Bose–Bose mixture on the chain with third neighbours at filling 1/2 + 1/2

Each site of the infinite chain with third neighbours (short bonds join i to i + 1, and long bonds i to i + 3) holds any number of bosons a and b, with n = n_a + n_b. A site has 2 short bonds and 2 long bonds.
H = −Σ_short K_ij − 0.1 Σ_long K_ij + Σ u_i, with K_ij = a_i†a_j + b_i†b_j + h.c. and u = 10n_a(n_a − 1) + 10n_b(n_b − 1) + 15n_a n_b.
Bound e, the lowest energy per site at mean density ⟨n_a⟩ = 1/2 and ⟨n_b⟩ = 1/2.

Bounds and percentage ranges are rounded outwards (lower ends down, upper ends up). Gaps and other percentages come from the printed numbers.

Anderson's bound writes H as a sum of overlapping cluster Hamiltonians h, each at least its lowest level. A chemical potential handles the density: replacing u by v = u − n shifts e by −1. Each h conserves N = Σ n, so small N can be diagonalized (levels at or near the minimum are rounded down, to certified floors). For the tail of large N, h is bounded by a sum of one-site floors, since ±K_ij ≤ n_i + n_j, and minimizing over the composition gives u ≥ (35/4)n² − 10n.
A short bond has h = −K₁₂ + (5/11)(v₁ + v₂). On |a, b⟩, |ab, 0⟩ (symmetrized) it is [−10/11, −2; −2, 65/11]. For N = 0…2 the lowest levels, with their (N_a, N_b), are 0, −1.4546 (1, 0), −1.452 (1, 1). For whole n the floor is (175/44)n² − 6n ≥ 5n − 309/44 on each end, so h ≥ 5N − 309/22, which is at least 0.9545 from N = 3 on.
A long bond has 0.1 times the h of a short bond.
So e ≥ 1 − 1.4546 − 0.1455 ≥ −0.601.

Trial states bound e from above. The best Gutzwiller product of one-site states that was found has n = 1. On-site energy 0 and hopping 0 give e ≤ 0.000. Products of clusters of 2 sites, holding 1/2 of the short bonds, give −0.131. A pair gas starts from n = 1 everywhere, each boson in the same superposition, with energy 0. Exciting a bond to the normalized first-order correction to its two sites costs Δ = 16.8, with matrix element τ = 1.4√2 and 0.14√2 on short and long bonds. Let ψ be the square root of a distribution that excites disjoint bonds with weight y² each, y = 0.11 and 0.011. As ψ ≥ 0 and no off-diagonal element of H is positive, other hops can be dropped, and a bond that is excited with probability w adds at most w(Δ − 2τ/y). The monomer–dimer recursion gives w ≥ 0.01167 and 0.0001153. With 1 and 1 bonds per site that adds at most −0.226, so e ≤ −0.226. Matrix-product states of bond dimension 2, 4, 8 and 12 give −0.121, −0.237, −0.241 and −0.243.

In the table, a cluster's bonds first have equal weights within a class, each with its share of its ends. Then each u, n_a, n_b and bond gets its own weight. The chemical potential is optimized for every entry. Sectors up to the listed N are certified one by one, on symmetric states, which hold the lowest level by Perron–Frobenius. A star is all the bonds at one site. An asterisk means that the tail's floor is reached, so a higher N could do better. Gaps from the reweighted bounds to −0.243 are relative to T = 0.493, the size of the hopping energy in the matrix-product state.
clusters | sites | N ≤ | states in the largest sector | e ≥ (equal) | e ≥ (reweighted) | gap | seconds
bonds | 2, 2 | 18 | 50 | −0.598 | −0.598 | 72% | 1
pairs of adjacent bonds of one class | 3, 3 | 6 | 52 | −0.394 | −0.351 | 22% | 0.4
4-rings | 4, 4 | 8 | 617 | −0.391 | −0.310 | 14% | 3
4 consecutive sites | 4 | 8 | 617 | −0.329 | −0.310 | 14% | 1
stars | 5 | 14 | 29700 | −0.343 | −0.298* | 11% | 170
5 consecutive sites | 5 | 11 | 13260 | −0.296 | −0.267 | 4.9% | 22

Once averaged over the lattice's symmetries, a state has the same ⟨n⟩, ⟨u⟩ and ⟨K⟩ throughout each class, and reweighting exploits that. The optimum of the equally weighted 5 consecutive sites has these uncertified averages:
part | averages | its best share of the class's u or K
α: 2 sites of degree 2 | ⟨n⟩ = 1.00, ⟨u⟩ = 0.242 | 0.04
β: 2 sites of degree 3 | ⟨n⟩ = 1.00, ⟨u⟩ = 0.340 | 0.63
γ: 1 site of degree 2 | ⟨n⟩ = 1.00, ⟨u⟩ = 0.286 | 0.33
2 short bonds α–β | ⟨K⟩ = 0.64 | 0.33
2 long bonds α–β | ⟨K⟩ = 0.20 | 1.00
2 short bonds β–γ | ⟨K⟩ = 0.52 | 0.67
After reweighting, ⟨u⟩ = 0.289 on sites, ⟨K⟩ = 0.53 on short bonds and ⟨K⟩ = 0.29 on long bonds. Leaving the weights of n, of u or of the bonds unoptimized gives −0.282, −0.293 or −0.278. With all weights free, also making equivalent sites agree on every P(n) up to n = 4 adds nothing visible. At the reweighted optimum (−0.267) the 5-site cluster has N = 5, and P(n) ≈ 0.018, 0.964, 0.018, <0.001, … on a site of degree 3, against 0.015, 0.970, 0.015, <0.001, … in the matrix-product state. Thus −0.267 ≤ e ≤ −0.243, and the Gutzwiller bound is too high by 49% to 55% of T.

With the hopping scaled by s, using reweighted 4 consecutive sites:
s | e ≥ | Gutzwiller e ≤
1/4 | −0.019 | 0.000
1/2 | −0.076 | 0.000
3/4 | −0.172 | 0.000
5/4 | −0.490 | 0.000
3/2 | −0.714 | −0.038
2 | −1.284 | −0.417
As e is concave in s, the true hopping energy at s = 1 is at least (−0.714 + 0.243)/0.5 = −0.942 and at most (−0.243 + 0.076)/0.5 = −0.334.